Completing the square for a Coulomb-plus-quadratic potential in four dimensions

(a) A particle in four dimensions has H = −∇² + V with V = r²/2 − 4/r (ħ²/2m = 1). E₀ is its lowest energy. Bound E₀ from below by factorizing H, and from above by a trial state.
(b) E₀ is its lowest energy with angular momentum ℓ = 2. The rest is as in (a).

Bounds are rounded outwards (lower ones down, upper ones up). Gaps, and the percentages by which bounds miss, come from the rounded numbers as printed.

(a) The ground state has no node, so work among radial states. Here ∇²ψ = ψ″ + 3ψ′/r, with weight r³.

For real W(r), integrating ‖ψ′ + Wψ‖² by parts gives H = A†A + U, with A = d/dr + W and U = V + div W − W², where div W = W′ + 3W/r (it is enough to treat ψ that vanish near r = 0). As A†A ≥ 0, E₀ ≥ inf U, and a number lies under U if the difference can be written with no negative term.

With W = a, U = r²/2 − a² + (3a − 4)/r, and inf U is largest near a = 1.61. For W = 3/2,
  div W = 9/(2r) and W² = 9/4
  U = r²/2 − 9/4 + 1/(2r)
  r(U + 33/25) = r³/2 − 93r/100 + 1/2 = (r − 4/5)²(r/2 + 25/32) + 3r²/160 ≥ 0
so E₀ ≥ −33/25 = −1.32.

With W = br + a, U = (1/2 − b²)r² − 2abr + 4b − a² + (3a − 4)/r, and inf U is largest near a = 1.33 and b = 0.336. For W = r/3 + 4/3,
  div W = 4/3 + 4/r and W² = r²/9 + 8r/9 + 16/9
  U = 7r²/18 − 8r/9 − 4/9
  U + 20/21 = 7r²/18 − 8r/9 + 32/63 = (7/18)(r − 8/7)² ≥ 0
so E₀ ≥ −20/21 > −0.953.

With W = kr + b + a/r, U = (1/2 − k²)r² − 2bkr − 2ak − b² + 4k + (−2ab + 3b − 4)/r + (2a − a²)/r², and inf U is largest near a = 0.0433, b = 1.18 and k = 0.444. For W = 7r/16 + 19/16 + 7/(160r),
  div W = 7/4 + 57/(16r) + 7/(80r²) and W² = 49r²/256 + 133r/128 + 927/640 + 133/(1280r) + 49/(25600r²)
  U = 79r²/256 − 133r/128 + 193/640 − 693/(1280r) + 2191/(25600r²)
  r²(U + 179/200) = 79r⁴/256 − 133r³/128 + 3829r²/3200 − 693r/1280 + 2191/25600 = (r − 2/5)²[(79/256)(r − 507/395)² + 57/50560] + (1/256)(r − 9/10)² + 287/320000 ≥ 0
so E₀ ≥ −179/200 = −0.895.

Upper bound. The mean energy of any trial state is at least E₀. The state ψ = e^(−ar) has ⟨rⁿ⁺¹⟩/⟨rⁿ⟩ = (n + 4)/(2a), and kinetic energy a². So ⟨H⟩ = a² + 5/(2a²) − 8a/3, which has a minimum near a = 1.78, and a = 5/3 gives E₀ ≤ 25/9 + 9/10 − 40/9 = −23/30 < −0.766.

A more flexible state does better. Take ψ = (1 + 5r/2)φ with φ = e^(−5r/2), so that ψ′/φ = −25r/4. Averaging over the normalized φ², ⟨rⁿ⁺¹⟩/⟨rⁿ⟩ = (n + 4)/5, so ⟨1/r⟩ = 5/3, ⟨r⟩ = 4/5, ⟨r²⟩ = 4/5, ⟨r³⟩ = 24/25 and ⟨r⁴⟩ = 168/125. Then
  norm = ⟨25r²/4 + 5r + 1⟩ = 5 + 4 + 1 = 10
  kinetic = ⟨625r²/16⟩ = 125/4
  potential = ⟨25r⁴/8 + 5r³/2 + r²/2 − 25r − 20 − 4/r⟩ = 21/5 + 12/5 + 2/5 − 20 − 20 − 20/3 = −119/3
and E₀ ≤ (125/4 − 119/3)/10 = −101/120 < −0.841.

So −0.895 ≤ E₀ ≤ −0.841, a gap of 1.8% of the kinetic energy (3.02). Numerically (uncertified) E₀ ≈ −0.8580. On the same scale the lower bounds −1.320, −0.953 and −0.895 miss it by 15%, 3.1% and 1.2%, and the upper bounds −0.766 and −0.841 by 3.0% and 0.56%. In the numerical state, and for the last W, ⟨A†A⟩ makes up 3% of E₀ + 179/200 and ⟨U + 179/200⟩ the other 97%.

(b) Writing ψ = r²Yf(r), with Y a spherical harmonic, makes f a radial function in 8 dimensions, with ∇²f = f″ + 7f′/r and weight r⁷.

For real W(r), integrating ‖f′ + Wf‖² by parts gives H = A†A + U, with A = d/dr + W and U = V + div W − W², where div W = W′ + 7W/r (it is enough to treat f that vanish near r = 0).

With W = a, U = r²/2 − a² + (7a − 4)/r, and inf U is largest near a = 1.74. For W = 3/2,
  div W = 21/(2r) and W² = 9/4
  U = r²/2 − 9/4 + 13/(2r)
  r(U − 59/20) = r³/2 − 26r/5 + 13/2 = (1/2)r(r − 2)² + 2(r − 9/5)² + 1/50 ≥ 0
so E₀ ≥ 59/20 = 2.95.

With W = br + a, U = (1/2 − b²)r² − 2abr + 8b − a² + (7a − 4)/r, and inf U is largest near a = 0.571 and b = 0.587. For W = 7r/12 + 7/12,
  div W = 14/3 + 49/(12r) and W² = 49r²/144 + 49r/72 + 49/144
  U = 23r²/144 − 49r/72 + 623/144 + 1/(12r)
  r(U − 109/30) = 23r³/144 − 49r²/72 + 499r/720 + 1/12 = (23/144)r(r − 11/5)² + (1/45)(r − 9/5)² + 17/1500 ≥ 0
so E₀ ≥ 109/30 > 3.633.

Upper bound. The state f = e^(−a²r²/2) has ⟨rⁿ⁺²⟩/⟨rⁿ⟩ = (n + 8)/(2a²) and ⟨r⟩ = 35√π/(32a), and kinetic energy 4a². So ⟨H⟩ = 4a² + 2/a² − 5√π·a/4, which has a minimum near a = 0.920, and a = 9/10 gives E₀ ≤ 81/25 + 200/81 − 9√π/8 < 3.716.

So 3.633 ≤ E₀ ≤ 3.716, a gap of 2.4% of the kinetic energy (3.40). Numerically (uncertified) E₀ ≈ 3.6969. On the same scale the lower bounds 2.950 and 3.633 miss it by 22% and 1.9%, and the upper by 0.56%. In the numerical state, and for the last W, ⟨A†A⟩ makes up 2% of E₀ − 109/30 and ⟨U − 109/30⟩ the other 98%.